One qubit and three modes with rotating-wave, anisotropic and transverse coupling

With Pauli matrices X, Y, Z and untruncated oscillators a, b and c, in units of a's quantum,
H = Z + a†a + 1.5b†b + c†c + [(X − iY)a† + h.c.] + [(0.5X − 0.25iY)b† + h.c.] + 0.5X(c + c†).
Bound the ground energy E from below, by sums of squares and by constraints on the ground state's moments.

Bounds are rounded outwards (lower ones down, upper ones up). Gaps and percentages come from the printed numbers, unless stated otherwise.

H is real and commutes with Z(−1)^(a†a + b†b + c†c). A Ritz state with up to 10 quanta gives E ≤ −1.82870813, which is S ≈ 0.829 below the uncoupled level at −1.000. Dropping the squares A†A with A = X − iY + a, 1.5A†A with A = (1/3)X − (1/6)iY + b and A†A with A = 0.5X + c leaves −59/24 − (7/6)Z, so E ≥ −3.6250, a gap of 2.2 S.

Any other squares A†A may be dropped too, if what remains acts on the qubit alone. Letting A combine a, a†, b, b†, c, c† and qubit operators of the same symmetry gives −2.6328, closing 55% of that gap. Further terms in A, the best pair first, with the runners-up in brackets:
Za and Za†: −1.9145, 95% closed (in their place, the pair with Zc would reach about −2.4780 and that with Zb −2.5121).
Zb and Zb†: −1.8975, 96% closed (in their place, the pair with Zc would reach about −1.9016).
Zc and Zc†: −1.8896, 97% closed.

Pruned and rounded, such a certificate is H = R + Σ Qᵢⱼvᵢ†vⱼ, with Q positive semidefinite and given by its lower triangle:
v = (X, iY, a, a†, b, b†, c, Za, Za†, Zb),
Q = [1.1; −0.29, 0.48; 0.37, −0.23, 0.28; 0.29, 0.09, 0.08, 0.21; 0.2, −0.11, −0.03, −0.01, 0.74; 0.08, 0.02, 0.02, 0.05, 0, 0.02; 0.5, 0, 0, 0, 0, 0, 1; −0.38, 0.25, −0.21, −0.08, −0.03, −0.02, 0, 0.28; 0.3, 0.09, 0.08, 0.21, 0.01, 0.06, 0, −0.08, 0.23; −0.12, 0.22, −0.03, 0.01, 0, 0, 0, −0.02, −0.01, 0.74].
Expanding reproduces H's terms with oscillators, for example:
Xa: 0.37 + 0.29 + 0.25 + 0.09 = 1
iYa: 0.38 + 0.3 + 0.23 + 0.09 = 1
Xb: 0.2 + 0.08 + 0.22 = 0.5
iYb: 0.12 + 0.11 + 0.02 = 0.25
Xc: 0.5
a†a: 0.28 + 0.21 + 0.28 + 0.23 = 1
b†b: 0.74 + 0.02 + 0.74 = 1.5
c†c: 1
a²: 0.08 − 0.08 = 0
ab: 0.02 − 0.01 − 0.01 = 0
What remains is R = −2.04, so E ≥ −2.04. This short version closes 88% of the first gap.

Allowing every A that is linear in the oscillators is the same as minimizing ⟨H⟩ over moments of degree 2 with all ⟨A†A⟩ ≥ 0, and gives −1.8896. An eigenstate also has ⟨[H, O]⟩ = 0, which that optimum violates. Of the most violated cases, these four gain most, with shares from unrounded bounds:
[H, Xa] = −1 − Z − Xa + 2iYa + 2(Za² − Za†a) + 0.5(Zab − Zb†a) has the mean 0.35. Imposed alone, it closes 19% of what is left.
[H, Xc] = −0.5 − Xc + 2iYc + 2(Zac − Za†c) + 0.5(Zbc − Zb†c) has the mean 0.19. Imposed alone, it closes 15% of what is left.
[H, iYc] = −0.5Z + 2Xc − iYc − 2(Zac + Za†c) − Zbc − Zb†c − Zc² − Zc†c has the mean −0.25. Imposed alone, it closes 8.3% of what is left.
[H, Xb] = −0.5 − 0.25Z − 1.5Xb + 2iYb + 2(Zab − Za†b) + 0.5(Zb² − Zb†b) has the mean 0.14. Imposed alone, it closes 6.4% of what is left.
A ground state has ⟨O†[H, O]⟩ ≥ 0 as well, since O cannot lower its energy. The cases that limit the fourth moments are
O = a²: ⟨2Xa†²a − 2iYa†²a + 2a†²a²⟩ ≤ 0.
O = ab: ⟨0.5Xa†b†a − 0.25iYa†b†a + Xa†b†b − iYa†b†b + 2.5a†b†ab⟩ ≤ 0.
O = ac: ⟨0.5Xa†c†a + Xa†c†c − iYa†c†c + 2a†c†ac⟩ ≤ 0.
O = b²: ⟨Xb†²b − 0.5iYb†²b + 3b†²b²⟩ ≤ 0.
O = bc: ⟨0.5(Xb†c†b + Xb†c†c) − 0.25iYb†c†c + 2.5b†c†bc⟩ ≤ 0.
O = c²: ⟨Xc†²c + 2c†²c²⟩ ≤ 0.

In the table O runs over the products whose commutator fits the degree, and ⟨Oᵢ†[H, Oⱼ]⟩ is a positive matrix.
constraints | moments | lower bound | gap/S | time
degree 2: squares | 31 | −1.8896 | 0.073 | 10 ms
and [H, O] | 31 | −1.8599 | 0.038 | 20 ms
and O†[H, O] | 31 | −1.8599 | 0.038 | 30 ms
degree 4: squares alone | 219 | −1.8896 | 0.073 | 0.2 s
and O†[H, O] for O = a², ab, ac, b², bc, c² | 219 | −1.8358 | 0.0086 | 0.1 s
and [H, O] | 219 | −1.82949 | 9.4e-4 | 0.2 s
and O†[H, O] | 219 | −1.82870848 | 4.2e-7 | 0.4 s
Squares of degree 4 alone gain nothing, as their quartic terms cannot cancel. The solver's residuals are bounded with the ground state's ‖aᵏψ‖ ≤ 2ᵏ, ‖bᵏψ‖ ≤ 0.5ᵏ and ‖cᵏψ‖ ≤ 0.5ᵏ, which follow from taking those powers for O. Maximizing ⟨H⟩ under the last row's constraints gives E ≤ −1.82849 with no trial state.

With ⟨H⟩ held below the Ritz bound, the sixth row encloses these moments of the equal mixture of ground states:
moment | first row's optimum (uncertified) | proved
⟨Z⟩ | −0.174 | [−0.216, −0.210]
⟨Xa⟩ | −0.766 | [−0.63, −0.61]
⟨iYa⟩ | −0.305 | [−0.35, −0.32]
⟨Xb⟩ | −0.273 | [−0.230, −0.226]
⟨iYb⟩ | −0.055 | [−0.065, −0.061]
⟨Xc⟩ | −0.398 | [−0.326, −0.320]
⟨a²⟩ | 0.460 | [0.27, 0.30]
⟨a†a⟩ | 0.820 | [0.62, 0.66]
⟨b†b⟩ | 0.087 | [0.068, 0.070]